Band minimum with Rashba spin–orbit coupling and a Zeeman term, in a centred rectangular lattice with plane group c2mm

A spin-½ particle in the infinite plane has H = p² + p₁σy − p₂σx + 0.6 σz + V, where p₁ and p₂ are the components of −i∇ along ∇x and across it (on the side of ∇y), and

V = 0.8 C₁ + 0.6 C₂
C₁ = cos x cos y
C₂ = cos x cos 3y

The coordinates are the phases bᵢ·r of the conventional cell's reciprocal basis, so ∇² = ∂x² + 0.75∂y², with energies in units of ħ²b₁²/2m. Reciprocal vectors G = (h, j) have integer entries with h + j even, and |G|² = h² + 0.75j². Bound its least energy E₁ over all Bloch vectors.

Bounds are rounded outwards (lower ones down, upper ones up), and squared distances are rounded up. Percentages come from the printed numbers.

Term by term, V ≥ v = −(0.8×1 + 0.6×1) = −1.4. First bound E₀, the least energy of p² + V, whose eigenfunction is positive and so fully symmetric.

function | t = p² | mean square
f₁ = 1 | 0 | 1
f₂ = cos x cos y | 1.75 | 1/4
f₃ = cos 2y | 3 | 1/2
f₄ = cos 2x | 4 | 1/2
f₅ = cos 2x cos 2y | 7 | 1/4
f₆ = cos x cos 3y | 7.75 | 1/4
f₇ = cos 4y | 12 | 1/2
f₈ = cos 2x cos 4y | 16 | 1/4

C₁f₁ = f₂
C₂f₁ = f₆
Vf₁ = 0.8 f₂ + 0.6 f₆
C₁f₂ = (1/4) f₁ + (1/4) f₃ + (1/4) f₄ + (1/4) f₅
C₂f₂ = (1/4) f₃ + (1/4) f₅ + (1/4) f₇ + (1/4) f₈
Vf₂ = 0.2 f₁ + 0.35 f₃ + 0.2 f₄ + 0.35 f₅ + 0.15 f₇ + 0.15 f₈

Orthogonal to f₁ and f₂, p² + V ≥ t + v ≥ 3 − 1.4 = 1.6. So E = −0.111 is a lower bound if the Schur complement of p² + V − E on f₁ and f₂ is nonnegative. Each other function lowers that by at most the product of its couplings over t + v − E, which leaves [[a, b], [b, c]], with
a = 0.111 − 0.09/6.461 ≥ 0.097
c = 0.46525 − 0.06125/1.711 − 0.02/2.711 − 0.030625/5.711 − 0.01125/10.711 − 0.005625/14.711 ≥ 0.4152
b = 0.2
As a > 0 and ac ≥ b², E₀ ≥ −0.111. From above, f₁ + u f₂ has energy (0.4 u + 0.4375 u²)/(1 + 0.25 u²), and u = −0.44 gives E₀ ≤ −0.087. More functions give −0.1053 ≤ E₀ ≤ −0.1052.

Without V the least energy is min [p² − √(p² + 0.36)] = −0.6, so E₁ ≥ −2.000. Multiplying the minimizing spinor plane wave by that eigenfunction gives E₁ ≤ E₀ − 0.6 ≤ −0.705. Completing squares, H = (p₁ + 0.5σy)² + (p₂ − 0.5σx)² − 0.5 + 0.6σz + V. A gauge field, even a matrix one, can't bring the kinetic energy below that of the spinor's modulus, so this diamagnetic inequality gives E₁ ≥ E₀ − 0.5 − 0.6 ≥ −1.206. Or give a share s of p² to the spin terms and the rest to V, and add the two parts' least energies. These rows include the best of s = 0.1, 0.2, …, 0.9:

s | spin part ≥ | lattice part ≥ | E₁ ≥
0.3 | −0.942 | −0.153 | −1.095
0.5 | −0.680 | −0.218 | −0.898
0.7 | −0.610 | −0.362 | −0.972

V's symmetries, with the spin turned to match and time reversed for each reflection, leave 1/4 of the zone, a quadrilateral with corners Γ = (0, 0), (0, 1), (7/8, 0) and (1/8, 1). Keep 82 spinor waves, and use H ≥ p² − |p| − 2 on the rest, with |p| ≥ |G| − max |k|, in a Schur complement at energy 0.8, to get a lower matrix. Cut the domain into cells, and let μ be the lower matrix's least eigenvalue at k, which is at most the lowest band there. For any point c, μ − |k − c|² is concave in k, so its least value at the corners bounds the whole cell. With rounded entries, eight triangles give E₁ ≥ −0.844:

corners | μ there | c | squared distance to c | least difference
Γ, (0, 1/2), (1/16, 1/2) | −0.753, −0.721, −0.720 | (0.02, 0.21) | 0.034, 0.064, 0.065 | −0.787
Γ, (1/4, 1/4), (1/16, 1/2) | −0.753, −0.738, −0.720 | (0.03, 0.21) | 0.034, 0.050, 0.065 | −0.788
Γ, (7/16, 0), (1/2, 1/2) | −0.753, −0.725, −0.706 | (0.22, 0.22) | 0.085, 0.084, 0.138 | −0.844
(0, 1/2), (0, 1), (1/16, 1/2) | −0.721, −0.631, −0.720 | (0.02, 0.63) | 0.014, 0.104, 0.015 | −0.735
(1/16, 1/2), (0, 1), (1/8, 1) | −0.720, −0.631, −0.639 | (0.08, 0.64) | 0.016, 0.104, 0.100 | −0.739
(1/16, 1/2), (1/2, 1/2), (1/8, 1) | −0.720, −0.706, −0.639 | (0.27, 0.61) | 0.053, 0.062, 0.136 | −0.775
(1/4, 1/4), (1/2, 1/2), (1/16, 1/2) | −0.738, −0.706, −0.720 | (0.27, 0.44) | 0.028, 0.056, 0.046 | −0.766
(7/16, 0), (7/8, 0), (1/2, 1/2) | −0.725, −0.639, −0.706 | (0.56, 0.21) | 0.049, 0.133, 0.067 | −0.774

Ritz's value at Γ gives E₁ ≤ −0.752777. The slack is the distance to the best upper bound, as a share of E₀ − E₁ ≈ 0.648. Now bisect the worst cell repeatedly, each half keeping its parent's bound if that is better. Here the corner values and distances aren't rounded.

method | E₁ ≥ | slack | time
diamagnetic | −1.206 | 70% | –
sharing, s = 0.5 | −0.898 | 22% | –
two triangles | −0.995 | 37% | 9 ms
eight triangles | −0.840 | 13% | 56 ms
30 triangles | −0.7555 | 0.42% | 0.2 s
120 triangles | −0.752794 | 0.0026% | 0.96 s

So −0.752794 ≤ E₁ ≤ −0.752777. The spin terms gain between 1.07 and 1.08 times what they do without V. At other couplings:

spin–orbit terms times | E₀ − E₁ | without V | a near-best k
0.5 | [0.608, 0.609] | 0.600 | (0, 0)
1 | [0.647, 0.648] | 0.600 | (0, 0)
1.5 | [0.912, 0.913] | 0.723 | (0, 1.00)